Ground state of 7 logarithmic charges on the real line beside 1 fixed charge

7 classical unit charges move on the real line, with the pair energy −ln|x − x′|. Each also has the energy U(x) = x²/2 − x − 2 ln|x|, from a displaced harmonic trap and a charge 2 fixed at 0. Find the lowest energy E₀, and how many charges lie on each side of 0.

Bounds, including the cost of any other n, are rounded outwards (lower ones down, upper ones up). Gaps come from the printed bounds.

With the order fixed, and the number n of charges left of 0, every term is convex, so the energy lies above its tangent plane and a stationary point is that sector's minimum. Following Stieltjes, let y = Π(x − x_i). The force on x_i from the other mobile charges is y″/(2y′), and must equal U′ = x − 1 − 2/x. So xy″ + (−2x² + 2x + 4)y′ vanishes at all 7 zeros of y, and is a multiple of y. The leading power fixes the factor as −14x + λ, with λ still free.

Moving −14xy to the left leaves a tridiagonal eigenvalue problem for λ:
1 ↦ 14x
x ↦ 12x² + 2x + 4
x² ↦ 10x³ + 4x² + 10x
x³ ↦ 8x⁴ + 6x³ + 18x²
x⁴ ↦ 6x⁵ + 8x⁴ + 28x³
x⁵ ↦ 4x⁶ + 10x⁵ + 40x⁴
x⁶ ↦ 2x⁷ + 12x⁶ + 54x⁵
x⁷ ↦ 14x⁷ + 70x⁶
The leading minors of λ minus this matrix, by the three-term recursion, are
λ
λ² − 2λ − 56
λ³ − 6λ² − 168λ + 224
λ⁴ − 12λ³ − 312λ² + 1592λ + 8736
λ⁵ − 20λ⁴ − 440λ³ + 5432λ² + 33632λ − 120064
λ⁶ − 30λ⁵ − 480λ⁴ + 12712λ³ + 54192λ² − 838464λ − 896000
λ⁷ − 42λ⁶ − 336λ⁵ + 22792λ⁴ − 3312λ³ − 2662080λ² + 1901056λ + 36685824
λ⁸ − 56λ⁷ + 112λ⁶ + 31696λ⁵ − 255200λ⁴ − 4395392λ³ + 31583296λ² + 127456000λ − 388161536

The last has 8 real roots. Each gives a y with a different n, as isolating its zeros in interval arithmetic shows, so every sector is covered. Σx and E use the unrounded zeros.
λ | Σx | zeros | n | E, at least
−19.122 | 16.561 | 0.518, 1.047, 1.63, 2.253, 2.923, 3.66, 4.531 | 0 | −8.1894
−11.788 | 12.894 | −1.734, 0.715, 1.347, 2.01, 2.711, 3.475, 4.37 | 1 | −12.6706
−4.791 | 9.396 | −2.125, −1.166, 0.998, 1.732, 2.479, 3.277, 4.201 | 2 | −14.327031
2.231 | 5.885 | −2.41, −1.533, −0.797, 1.365, 2.199, 3.049, 4.011 | 3 | −13.3725
9.657 | 2.171 | −2.656, −1.823, −1.141, −0.558, 1.808, 2.759, 3.781 | 4 | −9.7959
17.692 | −1.846 | −2.881, −2.079, −1.427, −0.871, −0.406, 2.338, 3.479 | 5 | −3.4372
26.387 | −6.194 | −3.092, −2.315, −1.683, −1.143, −0.682, −0.309, 3.031 | 6 | 5.9541
35.734 | −10.867 | −3.294, −2.535, −1.92, −1.391, −0.934, −0.549, −0.244 | 7 | 18.7270
Each sector attains its E, so −14.327031 ≤ E₀ ≤ −14.327030, with n = 2. Any other n costs at least 0.95 more. For n = 2, y ≈ x⁷ − 9.396x⁶ + 21.94x⁵ + 30.47x⁴ − 158.4x³ + 85.64x² + 174.9x − 146.0.

Cluster bounds, for comparison. Averaging over all subsets of m charges, E is 42/(m(m − 1)) times the mean energy of a subset in the weaker field tU, with t = (m − 1)/6. The same equation gives a subset's minimum. The last column is the gap per pair, relative to the unit coupling.
m | t | best positions | minimum | factor | lower bound | gap
2 | 1/6 | −1.58, 2.985 | −1.31904 | 21 | −27.700 | 64%
3 | 1/3 | −1.672, 1.63, 3.624 | −3.17477 | 7 | −22.224 | 38%
4 | 1/2 | −1.705, 1.163, 2.467, 3.94 | −5.31082 | 7/2 | −18.588 | 20%
5 | 2/3 | −2.178, −1.013, 1.461, 2.612, 3.877 | −7.75136 | 21/10 | −16.278 | 9.3%
6 | 5/6 | −2.148, −1.101, 1.177, 2.074, 3.005, 4.066 | −10.95942 | 7/5 | −15.344 | 4.8%